Lower bounds from smaller clusters, for charges (+3, −2, +1, −1, −1) of masses (10, 3, 1, 1, 1) in a plane

Five point charges move in a continuous plane, with H = Σ pᵢ²/2mᵢ + Σᵢ<ⱼ qᵢqⱼ/rᵢⱼ and ħ = 1. Particles 1 to 5 have charges +3, −2, +1, −1, −1 and masses 10, 3, 1, 1, 1. E is the bottom of the spectrum, at zero total momentum, with identical particles symmetric in space. Labels such as 12 name groups of particles. Bound E by splitting H.

Bounds are rounded outwards (lower ones down, upper ones up). Gaps, and percentages of them, come from the printed numbers.

If H is split into pieces, E is at least the sum of their ground energies. An attraction −g/r with kinetic energy νk²/2, where the momentum k is conjugate to the separation, has the ground energy −2g²/ν. An isolated pair has ν = 1/mᵢ + 1/mⱼ:
attracting pairs | g | ν | energy alone
12 | 6 | 13/30 | −166.2
14, 15 | 3 | 1.1 | −16.36
23 | 2 | 4/3 | −6
34, 35 | 1 | 2 | −1

Drop the repulsions (13, 24, 25, 45) and divide each particle's kinetic energy equally among its attractions. Rounded down, the pairs get ν₁₂ = 0.2; ν₁₄ = ν₁₅ = 8/15; ν₂₃ = 0.5; ν₃₄ = ν₃₅ = 5/6, so E ≥ −2[36/0.2 + 2 × 9/(8/15) + 4/0.5 + 2 × 1/(5/6)] = −448.30. Better, particle 1 gives all to 12; 2 gives all to 12; 3 gives 0.6 to 23, 0.2 to 34 and 0.2 to 35; 4 gives 0.9 to 14 and 0.1 to 34; 5 gives 0.9 to 15 and 0.1 to 35. Then ν₁₂ = 13/30; ν₁₄ = ν₁₅ = 0.9; ν₂₃ = 0.6; ν₃₄ = ν₃₅ = 0.3, and E ≥ −2[36/(13/30) + 2 × 9/0.9 + 4/0.6 + 2 × 1/0.3] ≥ −232.83.

At zero total momentum p₁ can be eliminated, and any combination Σcₙpₙ with cⱼ − cᵢ = 1 (and c₁ = 0) is conjugate to the separation of i and j. A semidefinite program picks
k₁₂ = p₂ + 0.269p₃ + 0.211p₄ + 0.211p₅, ν₁₂ = 0.432
k₁₄ = 0.01p₂ + 0.118p₃ + p₄ + 0.045p₅, ν₁₄ = 0.987
k₁₅ = 0.01p₂ + 0.118p₃ + 0.045p₄ + p₅, ν₁₅ = 0.987
k₂₃ = −0.026p₂ + 0.974p₃ + 0.08p₄ + 0.08p₅, ν₂₃ = 0.763
k₃₄ = −0.001p₂ − 0.577p₃ + 0.423p₄ − 0.035p₅, ν₃₄ = 0.475
k₃₅ = −0.001p₂ − 0.577p₃ − 0.035p₄ + 0.423p₅, ν₃₅ = 0.475
To three decimals, Σνk² is 0.433p₂² + 1.099p₃² + 1.099p₄² + 1.099p₅² + 0.2p₂·p₃ + 0.199p₂·p₄ + 0.199p₂·p₅ + 0.199p₃·p₄ + 0.199p₃·p₅ + 0.198p₄·p₅, and twice the kinetic energy is 0.433p₂² + 1.1p₃² + 1.1p₄² + 1.1p₅² + 0.2p₂·p₃ + 0.2p₂·p₄ + 0.2p₂·p₅ + 0.2p₃·p₄ + 0.2p₃·p₅ + 0.2p₄·p₅. Unrounded, the latter minus the former is positive semidefinite. So E ≥ −2[36/0.432 + 2 × 9/0.987 + 4/0.763 + 2 × 1/0.475] ≥ −222.05.

A triple can also keep part of a repulsion. Each takes a positive part of the kinetic form, which fixes its three ν (rounded here, with their shares of the isolated values; the rest of each is spent in triples that lack that pair). Its energy is at least inf (hφ)/φ for its Hamiltonian h and any φ > 0 (Barta). Here log φ is a polynomial of 255 terms in compactified distances, and Bernstein expansions verify the infimum. With optimized shares:
124 (and likewise 125): potential −2.22/r₁₂ − 2.13/r₁₄ + 2/r₂₄, with ν₁₂ = 0.1603 (37%), ν₁₄ = 0.3639 (33%), ν₂₄ = 0.3905 (29%). Its pair 12 alone would have −61.49, and the triple is above −61.979.
145: potential −0.54/r₁₄ − 0.54/r₁₅ + 0.66/r₄₅, with ν₁₄ = 0.3840 (35%), ν₁₅ = 0.3840 (35%), ν₄₅ = 0.4791 (24%). Its pair 14 alone would have −1.519, and the triple is above −1.547.
123: potential −1.56/r₁₂ − 2/r₂₃ + 2.01/r₁₃, with ν₁₂ = 0.1128 (26%), ν₂₃ = 0.3260 (24%), ν₁₃ = 0.1559 (14%). Its pair 12 alone would have −43.15, and the triple is above −43.332.
345: potential −0.32/r₃₄ − 0.32/r₃₅ + 0.34/r₄₅, with ν₃₄ = 0.4612 (23%), ν₃₅ = 0.4612 (23%), ν₄₅ = 0.0354 (1.8%). Its pair 34 alone would have −0.444, and the triple is above −0.546.
134 (and likewise 135): potential −0.33/r₁₄ − 0.68/r₃₄ + 0.495/r₁₃, with ν₁₄ = 0.3211 (29%), ν₃₄ = 0.9125 (46%), ν₁₃ = 0.2026 (18%). Its pair 34 alone would have −1.013, and the triple is above −1.043.
No attraction goes to 234 or 235. So E ≥ −2 × 61.979 − 1.547 − 43.332 − 0.546 − 2 × 1.043 ≥ −171.47.

From above, 300 correlated Gaussians give E ≤ −169.57, in ball arithmetic. Relative to that energy:
pieces | E ≥ | gap | seconds
pairs, equal shares | −448.30 | 164% | –
pairs, tuned shares | −232.83 | 37% | –
pairs, mixed momenta | −222.05 | 31% | 0.03
triples | −171.47 | 1.1% | 200
Thus −171.47 ≤ E ≤ −169.57, from the row for triples. Triples close 96% of the gap that pairs leave.

The rest is uncertified. The triples' own trial energies add up to −170.64, so up to about 44% of their gap comes from bounding them, and the rest from the splitting. With the repulsions dropped, the best triples would give about −220. In the Gaussian state the repulsion is 3.93 (13), 12.0 (24, 25) and 1.43 (45), or 33% of the pairs' gap of 52.48. Each triple's mean in that state exceeds its bound. The last column is the loss, relative to |E|, of the best splitting without that triple and its copies.
triple | mean | excess, over all copies | loss without it
124 (×2) | −61.603 | 0.752 | 14%
145 | −1.324 | 0.223 | under 0.5%
123 | −43.042 | 0.290 | 4.4%
345 | −0.307 | 0.239 | under 0.5%
134 (×2) | −0.847 | 0.392 | 0.89%

The relaxations' optimal ⟨1/r⟩, beside the Gaussian state's:
pairs | coupling | pairs' optimum | triples' optimum | Gaussians
12 | −6 | 55.6 | 55 | 55.3
13 | +3 | dropped | 1.2 | 1.31
14, 15 | −3 | 12.2 | 3.4 | 3.10
23 | −2 | 10.5 | 1.4 | 1.32
24, 25 | +2 | dropped | 3.2 | 2.99
34, 35 | −1 | 8.42 | 2.2 | 1.72
45 | +1 | dropped | 1.0 | 1.43